A quantum Hall bilayer at total filling 4/5 of the lowest Landau level, with bare Coulomb repulsion

Spin-polarized electrons, half in each of two infinite planes, are confined to the lowest Landau level, at total filling ν = 4/5, with no tunnelling. Lengths are in magnetic lengths ℓ, and energies in e²/ℓ. The pair potential is v(r) = 1/r, with transform v̂(k) = 2π/k. Between the layers it is v_o = v(√(r² + d²)), for separations d = 0.3, 0.8 and 3. We bound ε, the least interaction energy per particle less the uniform mean field, in this projected model.

Bounds are rounded outwards: lower ones and their terms down, and upper ones (the trial states' energies) up. Gaps and percentages come from the printed numbers.

A particle has on average aₘ ≥ 0 partners of relative angular momentum m in its own layer, and bₘ ≥ 0 in the other. The guiding centres Rⱼ have three nonnegative structure factors s = ⟨|Σⱼσⱼ exp(ik·Rⱼ)|²⟩/N, averaged over angles. In s₊, σ = 1 and the mean density's peak is removed; in s₋, σ = ±1 by layer; and in sₓ, σ flips the layer. With [f] = ∫s f exp(−x/2) dx, x = k² and Laguerre's Lₘ(x),

aₘ = 4/5 − 2(−1)ᵐ + ([Lₘ]₊ + [Lₘ]₋)/2, bₘ = 4/5 + ([Lₘ]₊ − [Lₘ]₋)/2, [Lₘ]ₓ = (−1)ᵐ(2 − bₘ).

The last relation holds because swapping a pair's labels is, by the statistics, swapping its positions. Likewise aₘ = 0 for even m. With U_± = (v̂ ± v̂_o)/(8π), ε = ε₀ + ([U₊]₊ + [U₋]₋)/2, where ε₀ = −½∫(U₊ + U₋) exp(−x/2) dx = −0.62666, rounded down. Since s ≥ 0, any W ≤ U has [W] ≤ [U], and any Y ≥ 0 has [Y] ≥ 0. A certificate is a W whose moment the constraints bound from below. Interval arithmetic proves each inequality for all x > 0.

d = 0.3.
W₊ = 0.1725L₀ + 0.007L₁ = 0.1795 − 0.007x ≤ U₊
W₋ = 0.0635L₀ + 0.003L₁ = 0.0665 − 0.003x ≤ U₋

x | 0.5 | 1 | 2 | 4 | 7 | 10 | 15
U₊ | 0.6395 | 0.4352 | 0.2924 | 0.1936 | 0.1372 | 0.1097 | 0.0847
W₊ | 0.1760 | 0.1725 | 0.1655 | 0.1515 | 0.1305 | 0.1095 | 0.0745
U₋ | 0.0676 | 0.0648 | 0.0611 | 0.0564 | 0.0518 | 0.0484 | 0.0444
W₋ | 0.0650 | 0.0635 | 0.0605 | 0.0545 | 0.0455 | 0.0365 | 0.0215

So [W₊]₊ + [W₋]₋ = 0.452 − 0.359ν + 0.109b₀ + 0.01a₁ + 0.004b₁, and ε ≥ −0.62666 + 0.08240 = −0.54426.

d = 0.8.
W₊ = 0.165L₀ + 0.01L₁ = 0.175 − 0.01x ≤ U₊
W₋ = 0.125L₀ + 0.01L₁ = 0.135 − 0.01x ≤ U₋

x | 0.5 | 1 | 2 | 2.7 | 4 | 6.7 | 10 | 15
U₊ | 0.5544 | 0.3623 | 0.2338 | 0.1930 | 0.1502 | 0.1088 | 0.0854 | 0.0675
W₊ | 0.1700 | 0.1650 | 0.1550 | 0.1480 | 0.1350 | 0.1080 | 0.0750 | 0.0250
U₋ | 0.1527 | 0.1377 | 0.1198 | 0.1113 | 0.0998 | 0.0844 | 0.0728 | 0.0616
W₋ | 0.1300 | 0.1250 | 0.1150 | 0.1080 | 0.0950 | 0.0680 | 0.0350 | −0.0150

So [W₊]₊ + [W₋]₋ = 0.54 − 0.35ν + 0.04b₀ + 0.02a₁, and ε ≥ −0.6267 + 0.1300 = −0.4967.

d = 3.
W₊ = 0.1835L₀ + 0.0205L₁ = 0.204 − 0.0205x ≤ U₊
W₋ = W₊ ≤ U₋
Y = 0.001L₀ ≥ 0

x | 0.5 | 1 | 2 | 3.3 | 3.5 | 7 | 10 | 15
U₊ | 0.3959 | 0.2624 | 0.1793 | 0.1382 | 0.1341 | 0.0945 | 0.0791 | 0.0646
W₊ | 0.1938 | 0.1835 | 0.1630 | 0.1364 | 0.1323 | 0.0605 | −0.0010 | −0.1035
U₋ | 0.3112 | 0.2376 | 0.1742 | 0.1370 | 0.1331 | 0.0945 | 0.0791 | 0.0645
Y | 0.0010 | 0.0010 | 0.0010 | 0.0010 | 0.0010 | 0.0010 | 0.0010 | 0.0010

So [W₊]₊ + [W₋]₋ − [Y]ₓ = 0.65 − 0.408ν + 0.001b₀ + 0.041a₁, and ε ≥ −0.6267 + 0.1618 = −0.4649.

Upper bounds come from Hartree–Fock states. In a coherent one every electron is in the layers' even superposition, and in a staggered one each layer has its own shifted copy of the pattern.

State | d = 0.3 | d = 0.8 | d = 3
coherent uniform occupation | −0.4510 | −0.396 | −0.311
coherent stripes | −0.4905 (period 5.1) | −0.435 (period 5.1) | −0.343 (period 5.3)
coherent triangular Wigner crystal | −0.4997 (of holes) | −0.443 (of holes) | −0.349 (of holes)
coherent triangular crystal of 2-particle bubbles | −0.4809 (of holes) | −0.426 (of holes) | −0.338 (of holes)
staggered stripes | −0.4823 (period 11.2) | −0.422 (period 7) | −0.392 (period 4.2)
staggered triangular Wigner crystal | −0.4238 | −0.417 | −0.412
staggered square Wigner crystal | −0.4357 | −0.421 | −0.410

Optimized lower bounds follow, first from the pair constraints up to a given m, and last with one group of them left out.

Constraints | d = 0.3 | d = 0.8 | d = 3 | Time
s ≥ 0 alone | −0.6267 | −0.627 | −0.627 | –
m ≤ 1 | −0.5437 | −0.494 | −0.463 | 0.09 s
m ≤ 3 | −0.5391 | −0.494 | −0.459 | 0.2 s
m ≤ 5 | −0.5376 | −0.493 | −0.458 | 0.2 s
m ≤ 7 | −0.5370 | −0.492 | −0.458 | 0.3 s
m ≤ 11 | −0.5367 | −0.492 | −0.457 | 0.4 s
m ≤ 15 | −0.5366 | −0.492 | −0.457 | 0.5 s
m ≤ 19 | −0.5366 | −0.492 | −0.457 | 0.7 s
m ≤ 19 without the statistics' zeros | −0.5395 | −0.492 | −0.459 | –
m ≤ 18 without aₘ ≥ 0 | −0.5366 | −0.496 | −0.472 | –
m ≤ 19 without bₘ ≥ 0 | −0.5570 | −0.499 | −0.457 | –
m ≤ 19 without sₓ ≥ 0 | −0.5368 | −0.492 | −0.457 | –

With gaps relative to the best trial energy:
At d = 0.3, −0.5366 ≤ ε ≤ −0.4997 (7.4%).
At d = 0.8, −0.492 ≤ ε ≤ −0.443 (11%).
At d = 3, −0.457 ≤ ε ≤ −0.412 (11%).

The first amplitudes at the relaxations' optima are uncertified, and 0 means under 0.0005.

m | 0 | 1 | 2 | 3 | 4 | 5 | 6 | 7
pseudopotential Vₘ in a layer | 0.886 | 0.443 | 0.332 | 0.277 | 0.242 | 0.218 | 0.200 | 0.186
d = 0.3, Vₘ across | 0.754 | 0.435 | 0.330 | 0.276 | 0.242 | 0.218 | 0.200 | 0.185
d = 0.3, aₘ | 0 | 0.12 | 0 | 2.81 | 0 | 0.63 | 0 | 2.58
d = 0.3, bₘ | 0 | 1.50 | 2.55 | 0 | 0 | 0 | 0 | 2.20
d = 0.8, Vₘ across | 0.594 | 0.402 | 0.317 | 0.269 | 0.237 | 0.214 | 0.197 | 0.183
d = 0.8, aₘ | 0 | 0 | 0 | 2.81 | 0 | 1.35 | 0 | 2.50
d = 0.8, bₘ | 0 | 1.69 | 2.35 | 0 | 0 | 0 | 0 | 1.37
d = 3, Vₘ across | 0.285 | 0.251 | 0.226 | 0.207 | 0.192 | 0.180 | 0.169 | 0.161
d = 3, aₘ | 0 | 0 | 0 | 2.05 | 0 | 4.30 | 0 | 0.08
d = 3, bₘ | 0 | 2.05 | 1.79 | 0 | 0 | 0 | 0.02 | 0.93